Ground-state bootstrap of two capacitively coupled Josephson junctions

Superconducting islands 1 and 2 and the ground, 0, are joined by the junctions 1–0 (area 0.5) and 1–2. A junction of the default area, 1, has capacitance C and Josephson energy 15, in units of e²/2C. A further capacitance C joins each of 1–0 and 2–0. H = 4nᵀc⁻¹n + V, where c is the capacitance matrix in units of C, nⱼ = −i ∂/∂φⱼ counts Cooper pairs, with no cut-off, and
  V = −7.5 cos φ₁ − 15 cos(φ₁ − φ₂).
Bound the ground energy E₀ on both sides.

Bounds, including derived ones, are rounded outwards (lower ones down, upper ones up). Gaps and growth factors come from the printed numbers.

Here c = [2.5, −1; −1, 2], so the charging energy is 2n₁² + 2n₁n₂ + 2.5n₂². The ground state is invariant under (φ₁, φ₂) → (−φ₁, −φ₂). For an angle θ, write i[H, θ] = 2κm with [θ, m] = i, and V′ = i[m, V]. The stationarity of m sin tθ is the recursion 2κt⟨m cos tθ m⟩ = ⟨V′ sin tθ⟩ − ½κt³⟨cos tθ⟩. For instance, at t = 1:
  θ = φ₁: κ = 2, m = n₁ + 0.5n₂, V′ = 7.5 sin φ₁ + 7.5 sin(φ₁ − φ₂)
    ⟨m cos θ m⟩ = (15 − 4⟨cos φ₁⟩ + 15⟨cos φ₂⟩ − 15⟨cos 2φ₁⟩ − 15⟨cos(2φ₁ − φ₂)⟩)/16
  θ = φ₁ − φ₂: κ = 2.5, m = 0.4n₁ − 0.6n₂, V′ = 3 sin φ₁ + 15 sin(φ₁ − φ₂)
    ⟨m cos θ m⟩ = 1.5 + 0.3⟨cos φ₂⟩ − 0.25⟨cos(φ₁ − φ₂)⟩ − 0.3⟨cos(2φ₁ − φ₂)⟩ − 1.5⟨cos(2φ₁ − 2φ₂)⟩

For a real periodic F, H is the local energy ε = (H exp F)/exp F plus a positive form in the operators ∂ⱼ − ∂ⱼF. Take
  F = cos φ₁ + 1.4 cos(φ₁ − φ₂)
  ∂₁F = −sin φ₁ − 1.4 sin(φ₁ − φ₂)
  ∂₂F = 1.4 sin(φ₁ − φ₂)
  ε = −3.45 − 5.5 cos φ₁ − 1.4 cos φ₂ + cos 2φ₁ − 11.5 cos(φ₁ − φ₂) + 1.4 cos(2φ₁ − φ₂) + 2.45 cos(2φ₁ − 2φ₂)
A sum of squares proves ε ≥ −17.2, so E₀ ≥ −17.2. With more harmonics,
  F = 1.4 cos φ₁ + 0.3 cos φ₂ − 0.1 cos 2φ₁ + 1.8 cos(φ₁ − φ₂) − 0.1 cos(2φ₁ − 2φ₂)
  ε = −6.2125 − 4.95 cos φ₁ − 1.77 cos φ₂ + 1.16 cos 2φ₁ + 0.78 cos(φ₁ + φ₂) − 10.02 cos(φ₁ − φ₂) + 0.0725 cos 2φ₂ − 0.56 cos 3φ₁ − 0.06 cos(2φ₁ + φ₂) + 2.67 cos(2φ₁ − φ₂) + 1.09 cos(φ₁ − 2φ₂) + 0.04 cos 4φ₁ − 0.36 cos(3φ₁ − φ₂) + 3.05 cos(2φ₁ − 2φ₂) − 0.28 cos(3φ₁ − 2φ₂) − 0.09 cos(2φ₁ − 3φ₂) + 0.04 cos(4φ₁ − 2φ₂) − 0.9 cos(3φ₁ − 3φ₂) + 0.05 cos(4φ₁ − 4φ₂)
Now ε ≥ −16.26, so E₀ ≥ −16.26.

At level L, an operator O combines products of up to L of V's exponentials, and of up to L − 1 with one nⱼ. Every state has ⟨O†O⟩ ≥ 0, and the ground state is stationary and has ⟨O†[H, O]⟩ ≥ 0 too. The least and greatest ⟨H⟩ that they allow bound E₀, by exactly checked semidefinite duals. The gap is from the lower bound to the best trial energy, relative to the zero-point energy, E₀ − min V ≈ 6.61.

L | operators | lower, from ⟨O†O⟩ alone | lower | upper | gap | seconds
1 | 7 | −16.39 | −16.32 | none | 0.065 | 0.06
2 | 23 | −15.911 | −15.8946 | −14.63 | 8.5×10⁻⁴ | 0.2
3 | 51 | −15.8919 | −15.88925 | −15.842 | 4.2×10⁻⁵ | 1
4 | 91 | −15.88975 | −15.889004 | −15.875 | 5.0×10⁻⁶ | 7

Trial states give E₀ ≤ −13.95 (a product state) and E₀ ≤ −15.888971 (all |nⱼ| ≤ 15). With constraints left out at level 2:

restriction | lower | distance from the best trial energy grows by
no exponential multiplies an nⱼ | −15.966 | ×14
only multiples of one term's angle | −15.8953 | ×1.1
no product of two exponentials | −15.926 | ×6.6
no new operator uses φ₁ | −16.06 | ×30
no new operator uses φ₁ − φ₂ | −16.12 | ×41

The constraints bound other means too. The last two columns are uncertified.

mean of | certified at level 2, with ⟨H⟩ ≤ the trial energy | an optimum of ⟨O†O⟩ ≥ 0 at level 1 | product state
cos φ₁ | [0.8227, 0.8256] | 0.83 | 0.89
cos(φ₁ − φ₂) | [0.8570, 0.8581] | 0.86 | 0.75
n₁² | [1.1864, 1.1937] | 1.01 | 1.06
n₁n₂ | [−0.6857, −0.6807] | −0.59 | 0 within 10⁻⁴
n₂² | [0.8551, 0.8623] | 0.74 | 0.75

O = −sin φ₁ + 0.5 sin(φ₁ − φ₂) has zero mean, ⟨O[H, O]⟩ ≤ 1.24 and ⟨O²⟩ ≥ 0.268, so E₁ − E₀ ≤ 4.627 (diagonalization gives 4.210). The harmonic approximation min V + ½Σω, with min V ≈ −22.5 and ω ≈ 4.65, 9.13, gives −15.61, which is provably too high.